An atom without the Pauli principle: 18 bosons around a charge 18

In atomic units and in the continuum, 18 bosons of unit mass around a fixed charge 18 have H = Σ (pᵢ²/2 − 18/rᵢ) + Σ 1/rᵢⱼ, with 153 pairs. Bound the lowest energy E.

Final and intermediate bounds are rounded outwards (lower ones down, upper ones up). Gaps and percentages come from the printed numbers.

1. No repulsion. All 18 can be in 1s, so E ≥ −18·18²/2 = −2916.

2. Pair projections. Let Pᵢ project particle i on e^(−18r), outside which its energy is at least −81/2. Two particles in e^(−18r) have ⟨r₁₂⟩ = 35/288, so by Cauchy–Schwarz 1/rᵢⱼ ≥ (288/35)PᵢPⱼ. With n = Σ Pᵢ,
H ≥ −729 − 243n/2 + (144/35)n(n − 1).
Raising n lowers this while n < 945/64, so the worst n is 15: E ≥ −729 − 3645/2 + 864 = −3375/2 ≥ −1688.

3. Hulthén screening. With v = δ/(e^(δr) − 1), 18 bosons in the potential −18v have at least S = −9(18 − δ/2)² = −2916 + 162δ − 9δ²/4. A cloud with potential Q(1/r − v) turns p²/2 − 18/r into Q/18 of the screened operator plus 1 − Q/18 of the bare one, and each is filled separately. The kernel w = 1/r − v has a positive Fourier transform (Mathieu's inequality), and w(0) = δ/2. So the w-energy of 18 unit charges and a central −Q, self-energies included, isn't negative: Σ 1/rᵢⱼ ≥ QΣ w(rᵢ) − (18 + Q²)δ/4. Here and below, the rows show the best Q from a scan of integers, and a few others.
Q = 9: E ≥ (1/2)S − (1/2)·2916 − (18/4 + 81/4)δ ≥ −2916 + 56.25δ − 1.125δ², at least −2213 for δ = 25.
Q = 12: E ≥ (2/3)S − (1/3)·2916 − (18/4 + 144/4)δ ≥ −2916 + 67.5δ − 1.5δ², at least −2157 for δ = 22.
Q = 18: E ≥ S − (18/4 + 324/4)δ ≥ −2916 + 76.5δ − 2.25δ², at least −2266 for δ = 17.

4. Onsager's inequality with a fitted potential. The kernel (1 − e^(−μr))/r < 1/r is positive definite, and completing its square about a potential u(r)/r with u(0) = 0 gives Σ 1/rᵢⱼ ≥ Σ u(rᵢ)/rᵢ − ½∫(u′² + u″²/μ²)dr − 9μ. Choose a positive orbital φ with the cusp 18, and read off the Φ = u/r that makes it the ground state of p²/2 − 18/r + Φ. The rows are at and near φ's optimized power.
For φ = y·e^(−10r) with y = 1/(1 + 8r), the level is −50 and Φ = 144y + 64y². Then u′ = 80y² + 128y³, u″ = −8(160y³ + 384y⁴) and dr = −dy/(8y²), so
∫u′² = (80²/3 + 80·64 + 0.8·64²)/8 ≤ 1317, ∫u″² = 8·(0.8·80² + 4·80·64 + 36·64²/7) ≤ 373400,
and μ = 35 gives E ≥ −18·50 − 1317/2 − 373400/(2·35²) − 315 ≥ −2026.
For φ = y^2.2·e^(−7r) with y = 1/(1 + 5r), the level is −24.5 and Φ = 132y + 88y². Then u′ = 44y² + 176y³, u″ = −5(88y³ + 528y⁴) and dr = −dy/(5y²), so
∫u′² = (44²/3 + 44·88 + 0.8·88²)/5 ≤ 2143, ∫u″² = 5·(0.8·44² + 4·44·88 + 36·88²/7) ≤ 284400,
and μ = 30 gives E ≥ −18·24.5 − 2143/2 − 284400/(2·30²) − 270 ≥ −1941.

5. A trial state. All 18 in e^(−ζr), where ⟨1/r₁₂⟩ = 5ζ/8, have ⟨H⟩ = 9ζ² − 324ζ + 765ζ/8. At ζ = 203/16, E ≤ −18·(203/16)²/2 ≤ −1448.

Result: −1688 ≤ E ≤ −1448. Relative to the trial energy's rise above step 1, 1468, the gaps are 16.3% (pair projections), 48.3% (Onsager, Hulthén cloud) and 33.6% (Onsager, fitted orbital). The best product state has −1488 (uncertified), 200 above the lower bound and 40 below the upper. For the power 2.2, the terms in μ come to about 428, or 86.8% of that bound's gap of 493.

Second case. 18 bosons of unit mass around a fixed charge 22 have H = Σ (pᵢ²/2 − 22/rᵢ) + Σ 1/rᵢⱼ, with 153 pairs.

1. No repulsion. All 18 can be in 1s, so E ≥ −18·22²/2 = −4356.

2. Pair projections. Let Pᵢ project particle i on e^(−22r), outside which its energy is at least −121/2. Two particles in e^(−22r) have ⟨r₁₂⟩ = 35/352, so by Cauchy–Schwarz 1/rᵢⱼ ≥ (352/35)PᵢPⱼ. With n = Σ Pᵢ,
H ≥ −1089 − 363n/2 + (176/35)n(n − 1).
Raising n lowers this while n < 1155/64, so the worst n is 18: E ≥ −1089 − 3267 + 53856/35 = −98604/35 ≥ −2818.

3. Onsager's inequality with a fitted potential. The kernel (1 − e^(−μr))/r < 1/r is positive definite, and completing its square about a potential u(r)/r with u(0) = 0 gives Σ 1/rᵢⱼ ≥ Σ u(rᵢ)/rᵢ − ½∫(u′² + u″²/μ²)dr − 9μ.
For φ = y^0.7·e^(−14.3r) with y = 1/(1 + 11r), the level is −102.245 and Φ = 194.81y + 71.995y². Then u′ = 122.815y² + 143.99y³, u″ = −11(245.63y³ + 431.97y⁴) and dr = −dy/(11y²), so
∫u′² = (122.815²/3 + 122.815·71.995 + 0.8·71.995²)/11 ≤ 1638, ∫u″² = 11·(0.8·122.815² + 4·122.815·71.995 + 36·71.995²/7) ≤ 815100,
and μ = 45 gives E ≥ −18·102.245 − 1638/2 − 815100/(2·45²) − 405 ≥ −3266.
For φ = y^1.4·e^(−12.2r) with y = 1/(1 + 7r), the level is −74.42 and Φ = 188.16y + 82.32y². Then u′ = 105.84y² + 164.64y³, u″ = −7(211.68y³ + 493.92y⁴) and dr = −dy/(7y²), so
∫u′² = (105.84²/3 + 105.84·82.32 + 0.8·82.32²)/7 ≤ 2553, ∫u″² = 7·(0.8·105.84² + 4·105.84·82.32 + 36·82.32²/7) ≤ 550700,
and μ = 40 gives E ≥ −18·74.42 − 2553/2 − 550700/(2·40²) − 360 ≥ −3149.
For φ = y³·e^(−7r) with y = 1/(1 + 5r), the level is −24.5 and Φ = 180y + 150y². Then u′ = 30y² + 300y³, u″ = −5(60y³ + 900y⁴) and dr = −dy/(5y²), so
∫u′² = (30²/3 + 30·150 + 0.8·150²)/5 = 4560, ∫u″² = 5·(0.8·30² + 4·30·150 + 36·150²/7) ≤ 672200,
and μ = 40 gives E ≥ −18·24.5 − 4560/2 − 672200/(2·40²) − 360 ≥ −3292.

4. A trial state. All 18 in e^(−ζr), where ⟨1/r₁₂⟩ = 5ζ/8, have ⟨H⟩ = 9ζ² − 396ζ + 765ζ/8. At ζ = 267/16, E ≤ −18·(267/16)²/2 ≤ −2506.

Result: −2818 ≤ E ≤ −2506. Relative to the trial energy's rise above step 1, 1850, the gaps are 16.9% (pair projections) and 34.8% (Onsager, fitted orbital). The best product state has −2544 (uncertified). For the power 1.4, the terms in μ come to about 532, or 82.7% of that bound's gap of 643.

Third case. 18 bosons of unit mass around a fixed charge 27 have H = Σ (pᵢ²/2 − 27/rᵢ) + Σ 1/rᵢⱼ, with 153 pairs.

1. No repulsion. All 18 can be in 1s, so E ≥ −18·27²/2 = −6561.

2. Pair projections. Let Pᵢ project particle i on e^(−27r), outside which its energy is at least −729/8. Two particles in e^(−27r) have ⟨r₁₂⟩ = 35/432, so by Cauchy–Schwarz 1/rᵢⱼ ≥ (432/35)PᵢPⱼ. With n = Σ Pᵢ,
H ≥ −6561/4 − 2187n/8 + (216/35)n(n − 1).
Raising n lowers this while n < 2835/128, so the worst n is 18: E ≥ −6561/4 − 19683/4 + 66096/35 = −163539/35 ≥ −4673.

3. Hulthén screening. With v = δ/(e^(δr) − 1), 18 bosons in the potential −27v have at least S = −9(27 − δ/2)² = −6561 + 243δ − 9δ²/4.
Q = 9: E ≥ (1/3)S − (2/3)·6561 − (18/4 + 81/4)δ ≥ −6561 + 56.25δ − 0.75δ², at least −5507 for δ = 38.
Q = 12: E ≥ (4/9)S − (5/9)·6561 − (18/4 + 144/4)δ ≥ −6561 + 67.5δ − δ², at least −5422 for δ = 34.
Q = 18: E ≥ (2/3)S − (1/3)·6561 − (18/4 + 324/4)δ ≥ −6561 + 76.5δ − 1.5δ², at least −5586 for δ = 26.

4. Onsager's inequality with a fitted potential. The kernel (1 − e^(−μr))/r < 1/r is positive definite, and completing its square about a potential u(r)/r with u(0) = 0 gives Σ 1/rᵢⱼ ≥ Σ u(rᵢ)/rᵢ − ½∫(u′² + u″²/μ²)dr − 9μ.
For φ = y^0.5·e^(−20r) with y = 1/(1 + 14r), the level is −200 and Φ = 238y + 73.5y². Then u′ = 164.5y² + 147y³, u″ = −14(329y³ + 441y⁴) and dr = −dy/(14y²), so
∫u′² = (164.5²/3 + 164.5·73.5 + 0.8·73.5²)/14 ≤ 1817, ∫u″² = 14·(0.8·164.5² + 4·164.5·73.5 + 36·73.5²/7) ≤ 1370000,
and μ = 50 gives E ≥ −18·200 − 1817/2 − 1370000/(2·50²) − 450 ≥ −5233.
For φ = y·e^(−17r) with y = 1/(1 + 10r), the level is −144.5 and Φ = 270y + 100y². Then u′ = 170y² + 200y³, u″ = −10(340y³ + 600y⁴) and dr = −dy/(10y²), so
∫u′² = (170²/3 + 170·100 + 0.8·100²)/10 ≤ 3464, ∫u″² = 10·(0.8·170² + 4·170·100 + 36·100²/7) ≤ 1426000,
and μ = 54 gives E ≥ −18·144.5 − 3464/2 − 1426000/(2·54²) − 486 ≥ −5064.
For φ = y²·e^(−15r) with y = 1/(1 + 6r), the level is −112.5 and Φ = 252y + 108y². Then u′ = 144y² + 216y³, u″ = −6(288y³ + 648y⁴) and dr = −dy/(6y²), so
∫u′² = (144²/3 + 144·108 + 0.8·108²)/6 ≤ 5300, ∫u″² = 6·(0.8·144² + 4·144·108 + 36·108²/7) ≤ 832700,
and μ = 45 gives E ≥ −18·112.5 − 5300/2 − 832700/(2·45²) − 405 ≥ −5286.

5. A trial state. All 18 in e^(−ζr), where ⟨1/r₁₂⟩ = 5ζ/8, have ⟨H⟩ = 9ζ² − 486ζ + 765ζ/8. At ζ = 347/16, E ≤ −18·(347/16)²/2 ≤ −4233.

Result: −4673 ≤ E ≤ −4233. Relative to the trial energy's rise above step 1, 2328, the gaps are 18.9% (pair projections), 51.1% (Onsager, Hulthén cloud) and 35.7% (Onsager, fitted orbital). The best product state has −4270 (uncertified). For the power 1, the terms in μ come to about 731, or 88.0% of that bound's gap of 831.